Bounds on the addition energy of a seven-site cluster with 10 bonds in the Hubbard model

The seven sites have one orbital each, and the 10 bonds are 1–2–3–4–5, 6–7, 1–4, 1–5, 1–6, 1–7 and 2–5. The Hamiltonian is H = −t Σ hᵢⱼ + U Σ nᵢ↑nᵢ↓, where hᵢⱼ = Σσ (c†ᵢσ cⱼσ + h.c.) hops along a bond. Here t = 1 and U = 3, so energies are in units of t.

E(N) is the lowest energy of this finite lattice model with N electrons and any spin. We bound Δ = E(5) + E(3) − 2E(4).

Bounds are rounded outwards (lower ones down, upper ones up). Differences and percentages come from the printed numbers.

The one-electron levels are −3.133, −1.414, −0.140, 0, 1, 1.414 and 2.273, so four free electrons close a shell below a gap of 1.274. Site by site, the frontier orbitals are (0.23, −0.27, −0.39, −0.27, −0.23, 0.55, 0.55) at −1.414 and (0.18, −0.05, −0.75, −0.05, 0.56, −0.21, −0.21) at −0.140.

energy | N = 3 | N = 4 | N = 5 | second difference
free electrons | −7.680 | −9.094 | −9.234 | 1.274
least interaction energy | 0 | 0 | 0 | 0
best determinant found (upper bounds) | −6.858 | −7.298 | −6.835 | 0.903
numerical eigenvector (upper bounds) | −7.047 | −7.781 | −7.379 | 1.136

The numerical eigenvectors have spins 1/2, 0 and 1/2. To prove Δ > 0, lower bounds on E(3) and E(5) must add up to more than 2×(−7.781) = −15.562. For each N we minimize ⟨H⟩ over moments for which ⟨A†B⟩ is a positive semidefinite matrix and ⟨A†(Σnᵢ − N)⟩ = 0, averaging over the four permutations of the sites that preserve H, and verify the dual solution in interval arithmetic. For N = 3 and 5 every multiplet has a member with total Sᶻ = ½, so that is fixed too. Operators that lead to an impossible sector are set to annihilate the state. Rung 0 draws A and B from 1, cᵢσ, nᵢ, nᵢ↑nᵢ↓, cᵢ↑cᵢ↓ and the spins Sᵢ, and each later rung adds a family, all together with adjoints, spin-rotated images and i ↔ j.

rung | added | most moments | seconds | E(3) ≥ | E(4) ≥ | E(5) ≥ | Δ ≥ | Δ ≤
0 | – | 165 | 0.2 | −7.680 | −9.094 | −9.235 | −1.353 | 3.762
1 | nᵢ↓cᵢ↑ on the 7 sites | 233 | 0.2 | −7.147 | −8.000 | −7.812 | 0.603 | 1.574
2 | Sᶻᵢcⱼ↑ + S⁻ᵢcⱼ↓ on the 10 bonds | 547 | 0.6 | −7.080 | −7.846 | −7.559 | 0.923 | 1.266
3 | Sᶻᵢcₖ↑ + S⁻ᵢcₖ↓ on the 9 pairs i, k two bonds apart | 959 | 2.4 | −7.062 | −7.803 | −7.442 | 1.058 | 1.180
4 | nᵢcⱼ↑ on the 10 bonds | 1469 | 6.9 | −7.050 | −7.790 | −7.419 | 1.093 | 1.154
5 | c†ⱼ↓cᵢ↑cᵢ↓ on the 10 bonds | 2090 | 14 | −7.048 | −7.785 | −7.406 | 1.108 | 1.144
6 | c†c and cc on all 21 pairs (the D, Q and G conditions) | 2391 | 25 | −7.048 | −7.784 | −7.387 | 1.127 | 1.142

Rung 1 is the first to prove Δ > 0. By the last, four electrons are favoured over both 3 and 5 for every chemical potential between −7.781 + 7.048 = −0.733 and −7.387 + 7.781 = 0.394. Rung 2 shows that the determinants' 0.903 is too low. The last brackets on the three energies are 0.001, 0.003 and 0.008 wide, which makes that on Δ 0.015 wide, or 1.3% of the trial states' |Δ|.

Rung 6 gives these bounds when it is told less about the sector.

rung 6 with | E(3) ≥ | E(4) ≥ | E(5) ≥ | Δ ≥ | Δ ≤
no condition on Sᶻ | −7.049 | −7.784 | −7.403 | 1.110 | 1.142
only ⟨Σnᵢ⟩ = N | −7.050 | −7.784 | −7.404 | 1.108 | 1.142

These are some of the last rung's uncertified moments, with the symmetry-averaged trial states' in brackets.

moment | N = 3 | N = 4 | N = 5
⟨n₁⟩ | 0.577 (0.577) | 0.688 (0.688) | 0.711 (0.710)
⟨n₂⟩ | 0.405 (0.405) | 0.469 (0.469) | 0.527 (0.517)
⟨n₃⟩ | 0.314 (0.314) | 0.499 (0.497) | 0.884 (0.891)
⟨n₅⟩ | 0.422 (0.422) | 0.467 (0.467) | 0.759 (0.764)
⟨n₆⟩ | 0.438 (0.438) | 0.704 (0.705) | 0.796 (0.801)
Σ⟨nᵢ↑nᵢ↓⟩ | 0.150 (0.150) | 0.304 (0.306) | 0.425 (0.432)

Around other electron numbers, rung 6 gives:

N | E(N) ≥ | E(N) ≤ | Δ ≥ | trial Δ | Δ ≤
2 | −5.855 | −5.854 | – | – | –
3 | −7.048 | −7.047 | 0.455 | 0.459 | 0.461
4 | −7.784 | −7.781 | 1.127 | 1.136 | 1.142
5 | −7.387 | −7.379 | 0.093 | 0.108 | 0.124
6 | −6.881 | −6.869 | 1.133 | 1.170 | 1.194
7 | −5.218 | −5.189 | 0.555 | 0.635 | 0.693
8 | −2.942 | −2.874 | – | – | –